The second electron miniband of a CdZnSe/ZnSe superlattice with ten layers in 18.1 nm

At zero in-plane momentum, an electron's envelope u(z) has H = −(d/dz) p (d/dz) + V, with p = (38.1/m) meV nm² for a relative mass m. These model layers repeat without end:

layer | material | d (nm) | V (meV) | m
1 | ZnSe | 0.8 | 250 | 0.16
2 | Cd0.3Zn0.7Se | 2 | 0 | 0.14
3 | ZnSe | 0.8 | 250 | 0.16
4 | Cd0.3Zn0.7Se | 3 | 0 | 0.14
5 | ZnSe | 0.5 | 250 | 0.16
6 | Cd0.3Zn0.7Se | 2.5 | 0 | 0.14
7 | ZnSe | 1.5 | 250 | 0.16
8 | Cd0.3Zn0.7Se | 3 | 0 | 0.14
9 | ZnSe | 2 | 250 | 0.16
10 | Cd0.3Zn0.7Se | 2 | 0 | 0.14

Enclose miniband 2 for all Bloch vectors, in meV.

All bounds are rounded outwards (lower ones down, upper ones up). Widths, gaps and percentages come from the printed bounds.

A free (Neumann) cut lets u jump, so it can only lower the levels. A hard (Dirichlet) one forces u = 0, and can only raise them. Neither leaves any dependence on the Bloch vector. Cutting all ten interfaces leaves boxes with levels V + p(jπ/d)², from j = 0 if free and j = 1 if hard. Here p ≈ 238.125, 272.143, 238.125, 272.143, 238.125, 272.143, 238.125, 272.143, 238.125, 272.143 and pπ²/d² ≈ 3672, 671.5, 3672, 298.4, 9401, 429.8, 1045, 298.4, 587.5, 671.5. Rounded outwards, the free levels start 0, 0, 0 and the hard ones 299, 299, 430.

Cutting through the middles of layers 1, 3, 5, 7 and 9 leaves five wells.

between layers | lowest free levels ≥ | lowest hard levels ≤
1 and 3 | 65.2 | 328.3
3 and 5 | 38.8, 283.6 | 195.2, 783.2
5 and 7 | 57.5, 345.3 | 219.7
7 and 9 | 69.9 | 128.0, 509.2
9 and 1 | 85.3 | 247.0

Sorted, these put miniband 2 in [57.5, 195.2] and miniband 3 above 65.2, which doesn't separate them.

Each level is certified by a count. A layer's solution with end values u and w gives ⟨H − E⟩ = a(u² + w²) − 2buw, where q = √(|E − V|/p), a = pq cot qd and b = pq/sin qd (hyperbolic if E < V). Adding these forms gives an exact Schur complement, a cyclic matrix in which neighbouring interfaces couple by −b (the last by +b if u is antiperiodic). So the levels below E number Σ ⌊qd/π⌋, over layers with E > V, plus that matrix's negative pivots (Wittrick–Williams).

By Floquet theory the bottom of miniband 2 is the second antiperiodic level. At E = 81.1, with p and q unrounded in the later columns:

layer | E − V | q | qd | a | b
1 | −168.9 | 0.8422 | 0.674 | 341.39 | 276.27
2 | 81.1 | 0.5459 | 1.092 | 77.15 | 167.40
3 | −168.9 | 0.8422 | 0.674 | 341.39 | 276.27
4 | 81.1 | 0.5459 | 1.638 | −9.95 | 148.90
5 | −168.9 | 0.8422 | 0.421 | 504.07 | 462.46
6 | 81.1 | 0.5459 | 1.365 | 31.05 | 151.77
7 | −168.9 | 0.8422 | 1.263 | 235.39 | 123.25
8 | 81.1 | 0.5459 | 1.638 | −9.95 | 148.90
9 | −168.9 | 0.8422 | 1.684 | 214.85 | 77.08
10 | 81.1 | 0.5459 | 1.092 | 77.15 | 167.40

From the interface before layer 1, the diagonal is 418.54, 418.54, 418.54, 331.44, 494.12, 535.12, 266.44, 225.44, 204.90, 292.00 and the corner entry 167.40. These rounded entries have pivots 419, 236, 300, 76.9, 206, −503, 312, 177, 79.5, 1.2, of the same signs as the exact ones, so the count is 0 + 1 = 1 and the bottom is above 81.1.

The top of miniband 2 is the second periodic level. At E = 90.2:

layer | E − V | q | qd | a | b
1 | −159.8 | 0.8192 | 0.655 | 339.10 | 277.37
2 | 90.2 | 0.5757 | 1.151 | 69.85 | 171.54
3 | −159.8 | 0.8192 | 0.655 | 339.10 | 277.37
4 | 90.2 | 0.5757 | 1.727 | −24.70 | 158.61
5 | −159.8 | 0.8192 | 0.410 | 502.59 | 463.19
6 | 90.2 | 0.5757 | 1.439 | 20.73 | 158.04
7 | −159.8 | 0.8192 | 1.229 | 231.61 | 124.87
8 | 90.2 | 0.5757 | 1.727 | −24.70 | 158.61
9 | −159.8 | 0.8192 | 1.638 | 210.38 | 78.78
10 | 90.2 | 0.5757 | 1.151 | 69.85 | 171.54

From the interface before layer 1, the diagonal is 408.95, 408.95, 408.95, 314.40, 477.89, 523.32, 252.34, 206.91, 185.68, 280.23 and the corner entry −171.54. These rounded entries have pivots 409, 221, 276, 35.3, −234, 1441, 235, 141, 6.7, −5.2, of the same signs as the exact ones, so the count is 0 + 2 = 2 and the top is below 90.2.

Bisecting on the same count gives the levels for each choice of cut:

cut at | bottom ≥ | top ≤ | excess over the last row's width | time
every interface | 0 | 299 | 3219% | –
every barrier | 57.5 | 195.2 | 1428% | 0.6 s
middle of layer 1 only | 80.99 | 90.22 | 2.4% | 0.2 s on average
middle of layer 2 only | 78.6 | 91.0 | 38% | –
middle of layer 3 only | 75.3 | 93.7 | 104% | –
middle of layer 4 only | 62.4 | 98.0 | 295% | –
middle of layer 5 only | 64.0 | 91.1 | 201% | –
middle of layer 6 only | 76.1 | 90.7 | 62% | –
middle of layer 7 only | 75.6 | 97.0 | 138% | –
middle of layer 8 only | 81.1 | 98.7 | 95% | –
middle of layer 9 only | 79.7 | 94.2 | 61% | –
middle of layer 10 only | 80.56 | 90.30 | 8.1% | –
no cut | 81.15 | 90.16 | – | 0.2 s

The free cut in layer 5 loses about 17 at the bottom. Adding γu² just after it and subtracting γu² just before it changes nothing in the uncut crystal, but makes the bound 80.39 at γ = 200, 81.15 at γ = 410 and 80.84 at γ = 810 meV nm. These γ are chosen from the uncut crystal's edge state, as about half, once and twice its p(du/dz)/u ≈ 406 there.

With no cut, the bottom is also at most 81.16 and the top at least 90.15, so the width lies in [8.99, 9.01]. Miniband 1 ends in [55.91, 55.92], so the gap below lies in [25.23, 25.25]. Miniband 3 starts in [98.74, 98.75], so the gap above lies in [8.58, 8.60].